Exactly solvable pieces for the spin-1/2 Heisenberg model on the J₁–J₂–J₃ triangular lattice, J = (1, 1/4, 2/3)

Spins 1/2 sit on the infinite J₁–J₂–J₃ triangular lattice. Its 2D cell has one site (A), and A(1,0) is A shifted by (1,0) cells. Each cell's nine bonds form three symmetry classes:
class 1, J₁ = 1: A–A(1,0), A–A(0,1), A–A(1,−1) (first neighbours, making a connected net)
class 2, J₂ = 1/4: A–A(1,1), A–A(2,−1), A–A(1,−2) (second neighbours, making separate nets)
class 3, J₃ = 2/3: A–A(2,0), A–A(0,2), A–A(2,−2) (third neighbours, making separate nets)
H = Σ J Sᵢ·Sⱼ counts each bond once, with ħ = 1. Bound the ground-state energy per site, e.

Decimal bounds are rounded outwards (lower ones down, upper ones up). Gaps and percentages come from the printed numbers.

Let cₖ be the mean of ⟨S·S⟩ over class k. The classes have 3, 3 and 3 bonds per site, so e = 3c₁ + (3/4)c₂ + 2c₃. An operator inequality on a small piece, averaged over its symmetry copies, constrains c₁, c₂ and c₃ in any state. Minimizing e under such constraints gives a lower bound. A piece's sites are numbered as listed, and a sum of spins shares its letter with its quantum number.

Single bonds allow −3/4 ≤ c₁, c₂, c₃ ≤ 1/4, so e ≥ −69/16, with the optimum c = (−3/4, −3/4, −3/4).

Stars.
(a) On the six-arm star {A, A(1,0), A(−1,0), A(0,1), A(0,−1), A(1,−1), A(−1,1)}, K = S₂+…+S₇ and T = S₁+K give S₁·K = (1/2)T(T+1) − (1/2)K(K+1) − 3/8, with minimum −2 at (K, T) = (3, 5/2) (next −3/2 at (2, 3/2), then −1 at (1, 1/2)). Its six bonds of class 1 give 6c₁ ≥ −2, which the last optimum's −9/2 violates.
(b) On the twelve-arm star {A, A(1,0), A(−1,0), A(0,1), A(0,−1), A(2,0), A(−2,0), A(1,−1), A(−1,1), A(0,2), A(0,−2), A(2,−2), A(−2,2)}, K = S₂+…+S₁₃ and T = S₁+K give S₁·K = (1/2)T(T+1) − (1/2)K(K+1) − 3/8, with minimum −7/2 at (K, T) = (6, 11/2) (next −3 at (5, 9/2), then −5/2 at (4, 7/2)). Its six class-1 and six class-3 bonds give 6c₁ + 6c₃ ≥ −7/2, which the last optimum's −9 violates.
(c) The twelve-arm star {A, A(1,0), A(−1,0), A(0,1), A(0,−1), A(1,1), A(1,−1), A(−1,1), A(−1,−1), A(2,−1), A(−2,1), A(1,−2), A(−1,2)} has the levels of (b). Its six class-1 and six class-2 bonds give 6c₁ + 6c₂ ≥ −7/2, which the last optimum's −9 violates.
By (a), (b) and (c), e = (1/24)(6c₁) + (1/3)(6c₁ + 6c₃) + (1/8)(6c₁ + 6c₂) ≥ −1/12 − 7/6 − 7/16 = −27/16, now at c = (−1/3, −1/4, −1/4).

Simplices.
(d) On the triangle {A, A(2,0), A(0,2)}, T = S₁+S₂+S₃ gives S₁·S₂ + S₁·S₃ + S₂·S₃ = (1/2)T(T+1) − 9/8, with minimum −3/4 at T = 1/2 (next 3/4 at 3/2). Its three bonds of class 3 give 3c₃ ≥ −3/4, which the last optimum's −3/4 just meets.
(e) The triangle {A, A(1,0), A(0,1)} has the levels of (d). Its three bonds of class 1 give 3c₁ ≥ −3/4, which the last optimum's −1 violates.
(f) On the 5-site simplex {A, A(1,0), A(−1,0), A(0,−1), A(1,−2)}, T = S₁+…+S₅ gives (the sum of all pairs' products among S₁, S₂, S₃, S₄, S₅) = (1/2)T(T+1) − 15/8, with minimum −3/2 at T = 1/2 (next 0 at 3/2, then 5/2 at 5/2). Its bonds 1–2, 1–3, 1–4, 3–4, 4–5 (class 1), 1–5, 2–4 (class 2) and 2–3, 2–5, 3–5 (class 3) give 5c₁ + 2c₂ + 3c₃ ≥ −3/2, which the last optimum's −35/12 violates.
By (d), (e) and (f), e = (7/24)(3c₃) + (3/8)(3c₁) + (3/8)(5c₁ + 2c₂ + 3c₃) ≥ −7/32 − 9/32 − 9/16 = −17/16, now at c = (−1/4, 1/4, −1/4).

Complete multipartite pieces gain nothing, as c = (−1/4, 1/4, −1/4) still satisfies all 110 inequalities kept for these pieces, which aren't listed here.

Pieces with weighted inner bonds.
(g) On the three-triangle windmill {A, A(2,0), A(0,2), A(−2,0), A(−2,2), A(0,−2), A(2,−2)}, K = S₂+S₃, L = S₄+S₅, M = S₆+S₇, N = K+L+M and T = S₁+N give 2S₁·N + S₆·S₇ + S₄·S₅ + S₂·S₃ = T(T+1) − N(N+1) + (1/2)M(M+1) + (1/2)L(L+1) + (1/2)K(K+1) − 3, with minimum −13/4 at (K, L, M, N, T) = (0, 0, 1, 1, 1/2), (0, 1, 1, 2, 3/2) and (1, 1, 1, 3, 5/2) (next −9/4), up to swapping like groups of sites. Its nine bonds of class 3, counted with their weights, give 15c₃ ≥ −13/4, which the last optimum's −15/4 violates.
(h) On the 7-site simplex {A, A(1,0), A(−1,0), A(0,1), A(0,−1), A(1,−1), A(−1,1)}, K = S₂+…+S₇ and T = S₁+K give 4S₁·K + (the sum of all pairs' products among S₂, S₃, S₄, S₅, S₆, S₇) = 2T(T+1) − (3/2)K(K+1) − 15/4, with minimum −21/4 at (K, T) = (1, 1/2) and (2, 3/2) (next −17/4 at (3, 5/2), then −9/4 at (0, 1/2)). Its twelve class-1, six class-2 and three class-3 bonds, counted with their weights, give 30c₁ + 6c₂ + 3c₃ ≥ −21/4, which the last optimum's −27/4 violates.
(i) On the 9-site piece {A, A(1,0), A(−1,0), A(0,1), A(−1,1), A(−1,2), A(0,−1), A(1,−1), A(1,−2)}, K = S₁+S₂+S₃, L = S₄+S₅+S₆, M = S₇+S₈+S₉, N = L+M and T = K+N give 3K·N + S₇·S₈ + S₇·S₉ + S₈·S₉ + S₄·S₅ + S₄·S₆ + S₅·S₆ + 8(S₁·S₂ + S₁·S₃ + S₂·S₃) = (3/2)T(T+1) − (3/2)N(N+1) + (1/2)M(M+1) + (1/2)L(L+1) + (5/2)K(K+1) − 45/4, with minimum −21/2 at (K, L, M, N, T) = (1/2, 1/2, 1/2, 1, 1/2), (1/2, 1/2, 3/2, 2, 3/2), (1/2, 3/2, 3/2, 3, 5/2) and (3/2, 3/2, 3/2, 3, 3/2) (next −9 at (1/2, 1/2, 3/2, 1, 1/2) and (1/2, 3/2, 3/2, 2, 3/2)), up to swapping like groups of sites. Its 16 class-1, six class-2 and five class-3 bonds, counted with their weights, give 46c₁ + 18c₂ + 20c₃ ≥ −21/2, which the last optimum's −12 violates.
By (g), (h) and (i), e = (23/240)(15c₃) + (13/176)(30c₁ + 6c₂ + 3c₃) + (3/176)(46c₁ + 18c₂ + 20c₃) ≥ −299/960 − 273/704 − 63/352 = −4637/5280, now at c = (−229/1320, 133/1320, −13/60).

Trial states give upper bounds.
Point the spins in a plane, and turn them by 120° and 240° per cell along the two axes. Then c₁ = (1/4)cos 120°, c₂ = (1/4)cos 0° and c₃ = (1/4)cos 120°, so e ≤ −7/16 = −0.4375.
Or isolate the tetrahedron {A, A(1,0), A(0,1), A(1,−1)}, repeated by (2,−2) and (1,1). Rotation-averaged ground states make all other bonds vanish. On {A, A(1,0), A(0,1), A(1,−1)}, K = S₃+S₄ and T = S₁+S₂+K give S₁·S₂ + S₁·K + S₂·K + (1/4)S₃·S₄ = (1/2)T(T+1) − (3/8)K(K+1) − 15/16, with minimum −27/16 at (K, T) = (1, 0). So e ≤ (−27/16)/4 = −27/64 < −0.4218.

Each row keeps the pieces above it, except in the last column. Gaps run from the exact fractions above to the −7/16 of the coplanar state, relative to its magnitude.
pieces added | inequalities kept for these pieces (the strongest for each left side) | e ≥ | gap | e ≥ from these and single bonds
single bonds | 6 | −4.3125 | 886% | −4.3125
stars | 7 | −1.6875 | 286% | −1.6875
simplices | 19 | −1.0625 | 143% | −1.0625
complete multipartite pieces | 110 | −1.0625 | 143% | −1.0946
pieces with weighted inner bonds | 4062 | −0.8783 | 101% | −0.8783
The last column also rests on:
  2c₁ + 2c₂ + 5c₃ ≥ −7/4, from equal weights on the triangular bipyramid {A, A(1,0), A(−1,0), A(1,−2), A(−1,2)}
  5c₁ + c₂ + 3c₃ ≥ −7/4, from equal weights on the triangular bipyramid {A, A(0,1), A(2,0), A(1,0), A(0,2)}
  11c₁ + 5c₂ + 4c₃ ≥ −5/2, from equal weights on the complete multipartite graph of 1 + 1 + 1 + 1 + 1 + 2 sites {A, A(1,0), A(−1,0), A(0,−1), A(1,−1), A(0,1), A(1,−2)}
  for complete multipartite pieces, e = (19/296)(2c₁ + 2c₂ + 5c₃) + (159/296)(5c₁ + c₂ + 3c₃) + (5/296)(11c₁ + 5c₂ + 4c₃) ≥ −133/1184 − 1113/1184 − 25/592 = −81/74
Of the inequalities kept in all rows together, 4186 aren't printed above, as no bound in the table needs them.

So −0.8783 ≤ e ≤ −0.4375. The coplanar state, with c = (−1/8, 1/4, −1/8), leaves slack 11/8 in (g), 21/8 in (h) and 27/4 in (i). Multiplied by 23/240, 13/176 and 3/176, that is 30%, 44% and 26% of the gap of 2327/5280. With e ≤ −7/16, single bonds and the lettered inequalities force −0.228 ≤ c₁ ≤ 0.187; −0.217 ≤ c₃ ≤ 0.090.

Varying J₂ alone also uses:
  12c₁ + 6c₂ + 3c₃ ≥ −9/4, from equal weights on the 7-site simplex {A, A(1,0), A(−1,0), A(0,1), A(0,−1), A(1,−1), A(−1,1)}
  9c₁ + 2c₃ ≥ −9/4, from weights 3 (1–2) and 1 (1–3, 1–4, 1–5, 1–6, 2–3, 2–4, 2–5, 2–6) on the 6-site piece {A, A(1,0), A(−1,0), A(0,1), A(2,0), A(1,−1)}
  15c₂ ≥ −13/4, from weights 2 (1–2, 1–3, 1–4, 1–5, 1–6, 1–7) and 1 (2–3, 4–5, 6–7) on the three-triangle windmill {A, A(1,1), A(2,−1), A(−1,−1), A(1,−2), A(−2,1), A(−1,2)}
  12c₁ + 12c₂ + 26c₃ ≥ −17/2, from weights 6 (1–2), 3 (1–3, 1–4, 1–5, 1–6, 1–7, 1–8, 2–3, 2–4, 2–5, 2–6, 2–7, 2–8) and 2 (3–4, 3–5, 6–7, 6–8) on the 8-site piece {A, A(1,0), A(−1,0), A(1,−2), A(−1,2), A(2,0), A(0,2), A(2,−2)}
  109c₁ + 50c₂ + 34c₃ ≥ −87/4, from weights 10 (4–5, 4–6, 4–7, 4–8, 5–6, 5–7, 5–8, 6–7, 6–8, 7–8), 6 (1–4, 1–5, 1–6, 1–7, 1–8, 2–4, 2–5, 2–6, 2–7, 2–8, 3–4, 3–5, 3–6, 3–7, 3–8) and 3 (2–3) on the 8-site piece {A(−1,3), A, A(1,0), A(0,1), A(1,1), A(−1,1), A(0,2), A(−1,2)}
The bound is then a broken line:
J₂ | optimal c | e ≥
0 to 1/5 | (−109/540, 131/540, −13/60) | −187/180 + (131/180)J₂
1/5 to 9/23 | (−229/1320, 133/1320, −13/60) | −1259/1320 + (133/440)J₂
9/23 to 50/109 | (−1483/10140, 79/2535, −13/60) | −8843/10140 + (79/845)J₂
50/109 to 1/2 | (−7/60, −1/30, −13/60) | −47/60 − (1/10)J₂
1/2 to 14/23 | (−1/36, −19/90, −13/60) | −31/60 − (19/30)J₂
14/23 to 2 | (−7/276, −13/60, −99/460) | −233/460 − (13/20)J₂